Magnetization steps of spins 1 on a ring of 6 diamonds

All 18 sites have spin s = 1. H = Σ J Sᵢ·Sⱼ over 30 bonds:
J = 2 on 2–3, 5–6, 8–9, 11–12, 14–15, 17–18
J = 1 on 1–2, 1–3, 1–17, 1–18, 2–4, 3–4, 4–5, 4–6, 5–7, 6–7, 7–8, 7–9, 8–10, 9–10, 10–11, 10–12, 11–13, 12–13, 13–14, 13–15, 14–16, 15–16, 16–17, 16–18
Bound the lowest energy E(S) of each total spin. With M the total Sᶻ, which M are provably the ground state's in H − hM?

Bounds on E(S) are rounded outwards (lower ones down, upper ones up). Gaps, steps and percentages come from the printed numbers.

The polarized state has E(18) = 24×1 + 6×2 = 36. A magnon Σ uᵢS⁻ᵢ lowers this by ε if εuᵢ = Σⱼ J sⱼ(uᵢ − uⱼ). Here Σⱼ J sⱼ is 4 on every site, which leads to ε(ε − 2)(ε − 4)(ε − 6)⁷(ε² − 6ε + 2)²(ε² − 6ε + 6)² = 0. The largest ε is 6 (7-fold). With each spin split into 2s spins 1/2, magnons are bosons whose hard cores and SᶻSᶻ repulsion (J > 0) only raise the energy, so E(18 − k) ≥ 36 − 6k, and ε is the saturation field. A mode with this ε has u = 1 on {2} and −1 on {3}, and 0 elsewhere. Others live on {5,6}, {8,9}, {11,12}, {14,15} and {17,18}. No bond joins these sets, so the bound is attained for k ≤ 6, and M jumps by at least 6 at h = 6.

For S = 6, split H − 2M into solvable pieces and their symmetry images, whose minima add up to a lower bound. S(A) sums the spins on the sites A. M′ is a piece's own M:
  0.5 S(1,2,3)² − M′ is least at spin 0: 0.5×0 − 1×0 = 0 [12 images]
Bonds in several pieces get their full J: 2×1 = 2 on 2–3 (and bonds equivalent by symmetry). The pieces' fields total 2×1 = 2 on every site. Subtract the squares' s(s+1) terms, 36. The sum is −36, so at M = S, E(S) ≥ −36 + 2S.

A moment bound minimizes ⟨H⟩ requiring only ⟨O†O⟩ ≥ 0 for spin polynomials O of a given degree (at degree 3, scalars and vectors on connected sites), and that S² acts as S(S+1) in the moments used. From degree 2 it also uses two facts about a sector's lowest state: ⟨[H, Sᵢ·Sⱼ×Sₖ]⟩ = 0, and ⟨[O, [H, O]]⟩ ≥ 0 for O = Σ c Sᵢ·Sⱼ. At S = 6 the sizes are 10 (<0.1 s), 303 (0.5 s) and 642 (1 s) moments. Certified bounds on E(S), with the pieces retuned for each S:
S | multiplets | magnons ≥ | pieces ≥ | degree 1 ≥ | degree 2 ≥ | degree 3 ≥ | trial ≤
17 | 17 | 30.000 | 30.000 | 14.999 | 29.166 | 29.817 | 30.000
16 | 153 | 24.000 | 24.000 | 9.333 | 22.666 | 23.689 | 24.000
15 | 951 | 18.000 | 18.000 | 3.999 | 16.499 | 17.635 | 18.000
14 | 4539 | 12.000 | 12.000 | −1.001 | 10.666 | 11.672 | 12.000
13 | 17,595 | 6.000 | 6.000 | −5.667 | 5.166 | 5.796 | 6.000
12 | 57,324 | 0.000 | 0.000 | −10.001 | −0.001 | −0.001 | 0.000
11 | 160,548 | −6.000 | −4.000 | −14.001 | −4.834 | −4.201 | −3.999
10 | 392,598 | −12.000 | −8.000 | −17.667 | −9.334 | −8.288 | −7.999
9 | 847,382 | −18.000 | −12.000 | −21.001 | −13.501 | −12.279 | −11.999
8 | 1,626,322 | −24.000 | −16.000 | −24.001 | −17.334 | −16.203 | −15.999
7 | 2,787,966 | −30.000 | −20.000 | −26.667 | −20.834 | −20.092 | −19.999
6 | 4,276,350 | −36.000 | −24.000 | −29.001 | −24.001 | −24.001 | −23.999
5 | 5,860,206 | −42.000 | −26.000 | −31.001 | −25.844 | −25.074 | −24.999
4 | 7,131,024 | −48.000 | −28.000 | −32.667 | −27.295 | −26.135 | −25.999
3 | 7,596,144 | −54.000 | −30.000 | −34.001 | −28.349 | −27.147 | −26.999
2 | 6,857,307 | −60.000 | −32.000 | −35.001 | −29.005 | −28.023 | −27.660
1 | 4,805,595 | −66.000 | −34.000 | −35.667 | −29.267 | −28.651 | −28.385
0 | 1,730,787 | −72.000 | −36.000 | −36.001 | −29.152 | −28.927 | −28.869

Relative to the spectrum's width, about 36 + 28.869 = 64.869, the worst gaps to the trial energies are 66% for magnons (at S = 0), 11% for pieces (at S = 0), 23% for degree 1 (at S = 17), 2.3% for degree 2 (at S = 9) and 0.56% for degree 3 (at S = 15).

M = S is lowest wherever its trial energy − hS is below the lower bound − hS′ of every other spin S′. That proves these steps below saturation:
  M = 0 between h = 0 and −28.651 + 28.869 = 0.218
  M = 6 between h = −23.999 + 25.074 = 1.075 and −20 + 23.999 = 3.999
  M = 12 between h = 0 + 4 = 4 and 6 + 0 = 6
The widest of these, at 1/3 of the full M, spans 49% of the saturation field. The table leaves M = 1, 2, 3, 4, 5, 7, 8, 9, 10 and 11 undecided.